The spin of seven strongly repelling electrons on an eight-dot piece of the triangular lattice

The dots, with one orbital each, lie on a triangular grid:

     1
   2   3
 4   5   6   7
       8

The 12 nearest-neighbour bonds are 1–2–3, 4–5–6–7, 1–3, 2–4, 2–5, 3–5, 3–6, 5–8 and 6–8. The Hamiltonian is H = −t Σ hᵢⱼ + U Σ nᵢ↑nᵢ↓, where hᵢⱼ = Σσ (c†ᵢσ cⱼσ + h.c.) hops along a bond. Here t = 1, so energies are in units of t.

This finite Hubbard model holds seven electrons, and E(S) is its lowest energy with total spin S. Which spin does the ground state have at large U, and from which U on can that be proved?

Each U that suffices for the proof is rounded up, as are bounds marked ≤. Ratios come from the printed numbers.

The one-electron levels are −3.48400, −1.46266, −0.70018, −0.09132, 0.64719, 1.38669, 1.74906 and 1.95521. The fully polarized state fills the lowest seven, for an energy of −1.9552 at any U. There is one hole, and the product of the matrix elements −t is negative around the loop through dots 1, 2 and 3, so Nagaoka's sign condition fails. Let T be the hopping, P project on states with no doubly occupied dot, and Q = 1 − P. At U = ∞ only PTP is left.

S | multiplets in P | in Q | lowest of T | lowest of PTP
1/2 | 112 | 2240 | −11.3850 | −2.9681
3/2 | 112 | 1232 | −10.0376 | −2.9402
5/2 | 48 | 168 | −7.1883 | −2.7380
7/2 | 8 | 0 | −1.9552 | −1.9552

The doublet wins at U = ∞, and since that state feels no repulsion, its energy E* ≈ −2.9681 is an upper bound at every U. For another spin, let γ be the height of PTP above E*, and κ the depth of T below E*, so that Q(H − E*)Q ≥ U − κ. With B = QTP, the Schur complement shows that this spin lies above E* once U > κ + ‖B(PTP − E*)⁻¹B†‖, and more crudely once U > κ + ‖B‖²/γ. For S = 3/2 the crude value is about 7.0695 + 23.27/0.0279. Keeping all of QHQ gives the exact U at which the spin passes E*. Each value is rounded up and verified (1.8 s in all), and covers every larger U. S = 7/2 has no states in Q, and stays above E*.

S | κ | γ | ‖B‖² | U that suffices: crude | with the resolvent | with all of QHQ
3/2 | 7.0695 | 0.0279 | 23.27 | 842 | 806 | 798
5/2 | 4.2202 | 0.2301 | 15.77 | 72.8 | 71.6 | 66.1

So the ground state is a doublet for every U ≥ 798. The crude test asks for 1.06 times that, and the resolvent for 1.01 times. The doublet's own energy is lower at finite U, and an upper bound found at one U holds for all smaller U. Using it in place of E* extends the proof a step at a time.

from U | E(1/2) ≤ | first other spin to reach it | proved down to U
798 | −2.9979 | 3/2 | 386
386 | −3.0298 | 3/2 | 249
249 | −3.0638 | 3/2 | 180
180 | −3.1006 | 3/2 | 139
139 | −3.1397 | 3/2 | 112
112 | −3.1811 | 3/2 | 92
92 | −3.2274 | 3/2 | 77.1
77.1 | −3.2774 | 3/2 | 65.5

Together these prove S = 1/2 for all U ≥ 65.5, where we stop. Uncertified values of E(S) − E*, for the spins that depend on U, are:

U | S = 1/2 | S = 3/2 | S = 5/2
10 | −2.198 | −1.949 | −1.101
20 | −1.166 | −1.037 | −0.495
50 | −0.476 | −0.412 | −0.072
100 | −0.239 | −0.194 | 0.077
200 | −0.119 | −0.083 | 0.153
500 | −0.048 | −0.017 | 0.199
1000 | −0.024 | 0.006 | 0.215

Other electron numbers N < 8 go the same way. Near ties at U = ∞ are left undecided.

N | E* | other S | κ | γ | ‖B‖² | U with the resolvent | with all of QHQ
2 | −5.6846 (S = 0) | 1 | −0.7379 | 0.7379 | 0.00 | 0 | 0
3 | −6.3887 (S = 1/2) | 3/2 | −0.7419 | 0.7419 | 0.00 | 0 | 0
4 | −6.5113 (S = 0) | 1 | 2.6195 | 0.0949 | 17.01 | 128 | 121
4 | the same | 2 | −0.7731 | 0.7731 | 0.00 | 0 | 0
5 | −6.0681 (S = 1/2) | 3/2 | 3.1541 | 0.0236 | 17.07 | 632 | 626
5 | the same | 5/2 | −0.9771 | 0.9771 | 0.00 | 0 | 0
6 | −4.992 (S = 0 or 1, within 0.01) | – | – | – | – | – | –